Ising model on the flattened diamond lattice, with J₁, J₂, J₃, W and h

The infinite flattened diamond lattice has sites (0,0,0), (1,1,1), repeated with periods (0,0,4), (2,0,2) and (0,2,2), with metric R² = 7x² + 7y² + z². Each site has a spin σ = ±1, and H = Σ J σᵢσⱼ + Σ W σᵢσⱼσₖ − Σ h σᵢ, counting each pair once, with couplings labelled by symmetry class. W acts on every image of the triangle (0,0,0), (1,1,1), (0,0,4) (4 per site).

class | R² | example | pairs per site
1 | 15 | (0,0,0) to (1,1,1) | 2
2 | 16 | (0,0,0) to (0,0,4) | 1
3 | 23 | (0,0,0) to (−1,1,3) | 2

Bound the ground-state energy per site, E₀, for (J₁, J₂, J₃, W, h) = (−4, 3, 2, −1, 4), (2, 1, 2, 1, 12) and (3, 2, 1, 1, 4).

With spatial averages M = ⟨σ⟩, C = ⟨σᵢσⱼ⟩ and T = ⟨σᵢσⱼσₖ⟩, the energy per site is E = 2J₁C₁ + J₂C₂ + 2J₃C₃ + 4WT − hM. An inequality that holds in every state of a small cluster can be averaged over all the cluster's symmetry images. That makes it a linear constraint on these moments in any configuration, periodic or not. Below, a, b, c, … are the values on a cluster's sites, in order, and brackets give the classes of their pairs. Each step adds a constraint that the last optimum violates, and minimizes E again. The steps were picked from a wider search, with the final certificate known.

For (−4, 3, 2, −1, 4), E = −4M − 8C₁ + 3C₂ + 4C₃ − 4T. Term by term, E ≥ −23 at the moments (M, C₁, C₂, C₃, T) = (1, 1, −1, −1, 1).
On the pair a (0,0,0), b (0,0,4) [in class 2], L₁ = ⟨(1−a)(1−b)⟩ = 1 − 2M + C₂ ≥ 0. It was −2 at the last optimum; now linear programming gives E ≥ −19 at (0, 1, −1, −1, 1).
On the triangle a (0,0,0), b (1,1,1), c (0,0,4) [ab in class 1; ac in 2; bc in 3; abc in T], L₂ = ⟨(1−a)(1+b)(1+c)⟩ = 1 + M − C₁ − C₂ + C₃ − T ≥ 0. It was −1; now E ≥ −15 at (0, 1, −1, −1, 0).
On the tetrahedron a (2,0,2), b (1,1,1), c (0,0,0), d (1,−1,−1) [ab, bc, cd in 1; da in 3], one of a = b, b = c, c = d, d ≠ a must fail. Their failure rates obey 3(1 − C₁)/2 + (1 + C₃)/2 ≥ 1, or L₃ = 2 − 3C₁ + C₃ ≥ 0. It was −2; now E ≥ −13 at (0, 1/2, −1, −1/2, 1).
On the sites of L₂, L₄ = ⟨(1−a)(1−b)(1−c)⟩ = 1 − 3M + C₁ + C₂ + C₃ − T ≥ 0. It was −1; now E ≥ −12 at (0, 3/4, −1, 1/4, 1).
On the sites of L₂, L₅ = ⟨(1+a)(1−b)(1+c)⟩ = 1 + M − C₁ + C₂ − C₃ − T ≥ 0. It was −2; now E ≥ −29/3 at (−1/3, 1/3, −1, −1, 1/3).
On the sites of L₁, L₆ = ⟨(1+a)(1+b)⟩ = 1 + 2M + C₂ ≥ 0. It was −2/3; now E ≥ −67/7 at (−1/7, 3/7, −5/7, −5/7, 3/7).
The certificate is E + 67/7 = (4/7)L₂ + (19/7)L₃ + (29/14)L₄ + (19/14)L₅ + (1/7)L₆, in which no term is negative. From above, a search of periodic cells suggests σ = +1 only where z ≡ 0, 1, 2 mod 7 (14-site cell). Per cell 8 of 28, 12 of 14 and 24 of 28 pairs are antiparallel, which matches the optimum, so E₀ = −67/7.
Relative to the ordering energy (a uniformly random configuration’s energy minus this one’s), 67/7, the gap went 140%, 99%, 57%, 36%, 25%, 1.0%, 0, and dropping one constraint reopens it to 8.0% (L₂), 57% (L₃), 29% (L₄), 25% (L₅) or 1.0% (L₆). For general couplings the multipliers are (J₁ − 2J₂ + 3J₃ − 12W − h)/7 on L₂, (2J₂ + 4J₃ + 12W + h − 8J₁)/14 on L₃, (4J₁ + 6J₂ + 12J₃ − 20W + 3h)/28 on L₄, (2J₂ + h − 8J₁ − 24J₃ − 44W)/28 on L₅ and (2J₁ + 3J₂ + 6J₃ + 4W − 2h)/7 on L₆. Varying h alone, the proof holds for −46/3 ≤ h ≤ 9/2. Above 9/2 the structure is beaten by σ = +1 everywhere, with moments (1, 1, 1, 1, 1).

For (2, 1, 2, 1, 12), E = −12M + 4C₁ + C₂ + 4C₃ + 4T. With L₁ to L₆, E ≥ −15 at (1, −1, 1, 1, −1).
On (0,0,0), (1,1,1) [in class 1], L₇ = ⟨(1−a)(1−b)⟩ = 1 − 2M + C₁ ≥ 0. It was −2; now E ≥ −14 at (2/3, 1/3, 2/3, −1, −1).
On (0,0,0), (−1,1,3) [in class 3], L₈ = ⟨(1−a)(1−b)⟩ = 1 − 2M + C₃ ≥ 0. It was −4/3; now E ≥ −12 at (0, −1, 0, −1, −1).
On (0,0,0), (1,1,1), (0,0,4) [ab in 1; ac in 2; bc in 3], ⟨(a+b+c)²⟩ = 3 + 2C₁ + 2C₂ + 2C₃ ≥ 1, as the sum is odd, so L₉ = 1 + C₁ + C₂ + C₃ ≥ 0. It was −1; now E ≥ −11 at (1/3, −1/3, −1/3, −1/3, −1).
On a (0,0,0), b (1,1,1), c (2,0,2), d (0,0,4), e (1,1,5), add these lines, whose means follow the arrows:
  b → M
  de → C₁
  ce → C₃
  cd − ac → 0, in a further class 4, with R² = 32
  abd + bce + bde → 3T
Over 2⁵ states the least sum is −2, so L₁₀ = 2 + M + C₁ + C₃ + 3T ≥ 0. It was −4/3; now E ≥ −47/5 at (3/5, 1/5, 1/5, 1/5, −1).
On the sites of L₂, L₁₁ = ⟨(1−a)(1+b)(1−c)⟩ = 1 − M − C₁ + C₂ − C₃ + T ≥ 0. It was −4/5; now E ≥ −65/7 at (3/7, −1/7, −1/7, −1/7, −5/7).
The certificate is E + 65/7 = (6/7)L₁ + (20/7)L₇ + (20/7)L₈ + (9/7)L₁₀ + (1/7)L₁₁. Take σ = −1 only where z ≡ 0, 2 mod 7 (14-site cell). Per cell 16 of 28, 8 of 14 and 16 of 28 pairs are antiparallel, which matches the optimum, so E₀ = −65/7.
Relative to the ordering energy, 65/7, the gap went 62%, 51%, 29%, 18%, 1.2%, 0, and dropping one constraint reopens it to 62% (L₇), 33% (L₈), 18% (L₁₀) or 1.2% (L₁₁). Dropping just L₁ costs nothing. As M = 3/7 + (3/14)L₁ − (2/7)L₇ − (2/7)L₈ + (1/14)L₁₀ − (3/14)L₁₁, any configuration within ε of E₀ has 3/7 − (3/2)ε ≤ M ≤ 3/7 + (1/4)ε.

For (3, 2, 1, 1, 4), E = −4M + 6C₁ + 2C₂ + 2C₃ + 4T. With L₁ to L₁₁, E ≥ −58/7 at (0, −1, −5/7, 5/7, −4/7).
On the sites of L₂, L₁₂ = ⟨(1−a)(1−b)(1+c)⟩ = 1 − M + C₁ − C₂ − C₃ + T ≥ 0. It was −4/7; now E ≥ −38/5 at (1/5, −3/5, −3/5, 1/5, −3/5).
The certificate is E + 38/5 = (8/5)L₇ + (14/5)L₉ + (4/5)L₁₀ + (2/5)L₁₁ + (6/5)L₁₂. Take σ = −1 only where z ≡ 0, 2 mod 5 (10-site cell). Per cell 16 of 20, 8 of 10 and 8 of 20 pairs are antiparallel, which matches the optimum, so E₀ = −38/5.
Relative to the ordering energy, 38/5, the gap went 9.0%, 0, and dropping one constraint reopens it to 18% (L₉), 14% (L₁₀) or 9.0% (L₁₂). Dropping just L₇ or L₁₁ costs nothing. The simpler choice of σ = −1 only where x + y − z ≡ 0, 5 mod 6 (6-site cell) has moments (1/3, −1/3, −1/3, 0, −2/3), so the certificate's nonzero term is L₉ = 1/3, and it lies (14/5)·(1/3) = 14/15 above the lower bound.

The searches whose results were kept took 0.6 s.